The saturation field of the spin-2 Heisenberg J₁–J₂ chain with biquadratic and bicubic exchange

Each site n ∈ ℤ has a spin Sₙ of length 2 (ħ = 1), and

H = H₀ − h Sᶻ_total, with H₀ = Σₙ [Sₙ·Sₙ₊₁ + Sₙ·Sₙ₊₂ − 0.2 [(Sₙ·Sₙ₊₁)² + (Sₙ·Sₙ₊₂)²] − 0.05 (Sₙ·Sₙ₊₁)³].

Bracket h_sat, the least h at which the polarized state is a ground state.

Bounds, and their ratios to the one-magnon threshold h₁, are rounded outwards (lower ones down, upper ones up). Those ratios and the excesses come from the printed numbers.

The polarized state has ⟨H₀⟩ = 2 × 4 − 2 × 0.2 × 16 − 0.05 × 64 = −1.6 per site. A magnon (one spin lowered by a step) of momentum k costs h + T(k), with T(k) = 1.6 − 2.4 cos k + 0.8 cos 2k.

With u = cos k, h + T = h + 1.6u² − 2.4u + 0.8. This is h at k = 0 and h + 4.8 at k = π. Over all k, the largest root in h occurs at cos k = 3/4. Below it a magnon lowers the energy, so h_sat ≥ h₁ = 0.1, where h + T = 1.6(u − 0.75)².

N magnons that change H₀ by E prove h_sat ≥ −E/N. A site named twice is lowered twice. On Bloch sums of the magnon pairs S₁S₁, S₁S₂, S₁S₃ and S₁S₄ with momentum 0, H₀ changes by [[−7.6, 0.3√6, 1.6√6, 0], [0.3√6, 1.15, −2.4, 0.8], [1.6√6, −2.4, 1.6, −2.4], [0, 0.8, −2.4, 3.2]], with lowest level at most −9.3188, so h_sat ≥ 4.6594, above h₁. Each row below limits the span from the first magnon to the last, in sites, which cramps the larger N.

N | greatest span | states | momentum | mean span | h_sat ≥ | above h₁?
2 | 48 | 49 | 0 | 0.3 | 4.6606 | yes
3 | 24 | 325 | 0.45π | 0.9 | 5.2310 | yes
4 | 12 | 455 | π | 0.8 | 5.8635 | yes
5 | 8 | 494 | 0.47π | 3.6 | 5.2190 | yes
6 | 6 | 449 | 0 | 3.3 | 5.4107 | yes

The four magnons favour S₁S₁S₁S₁ (62%), S₁S₁S₁S₃ (12%) and S₁S₃S₃S₃ (12%), with the rest spread over other configurations. A matrix-product state of bond dimension 16 has ⟨H₀⟩ ≤ −9.77266 and ⟨Sᶻ⟩ ≥ 0.65602 per site, which gives h_sat ≥ (−1.6 + 9.77266)/(2 − 0.65602) ≥ 6.0809.

From above, H is the sum of the translates of

K = (1/2) (S₁·S₂ + S₂·S₃) + S₁·S₃ − (1/10) [(S₁·S₂)² + (S₂·S₃)²] − (1/5) (S₁·S₃)² − (1/40) [(S₁·S₂)³ + (S₂·S₃)³] − h[(1/3) (Sᶻ₁ + Sᶻ₂ + Sᶻ₃)],

whose polarized state lies below all its states with 1, 2, 3 and 4 magnons beyond h ≈ 0.600, 7.593, 10.326 and 10.3484 respectively (no larger number needs more than the highest of these), so h_sat ≤ 10.349. Longer runs of sites, and added terms that cancel between translates, give these upper bounds:

cluster | equal shares | best terms added | excess over 6.0809 | time
S₁S₂S₃ | 10.349 | 7.137 | 17% | 0.2 s
S₁…S₄ | 7.134 | 7.120 | 17% | 0.7 s

So 6.0809 ≤ h_sat ≤ 7.120, which is 60.8 to 71.2 times h₁. The lower bound comes from the matrix-product state, and the upper from the row S₁…S₄, by separate certificates that are not printed.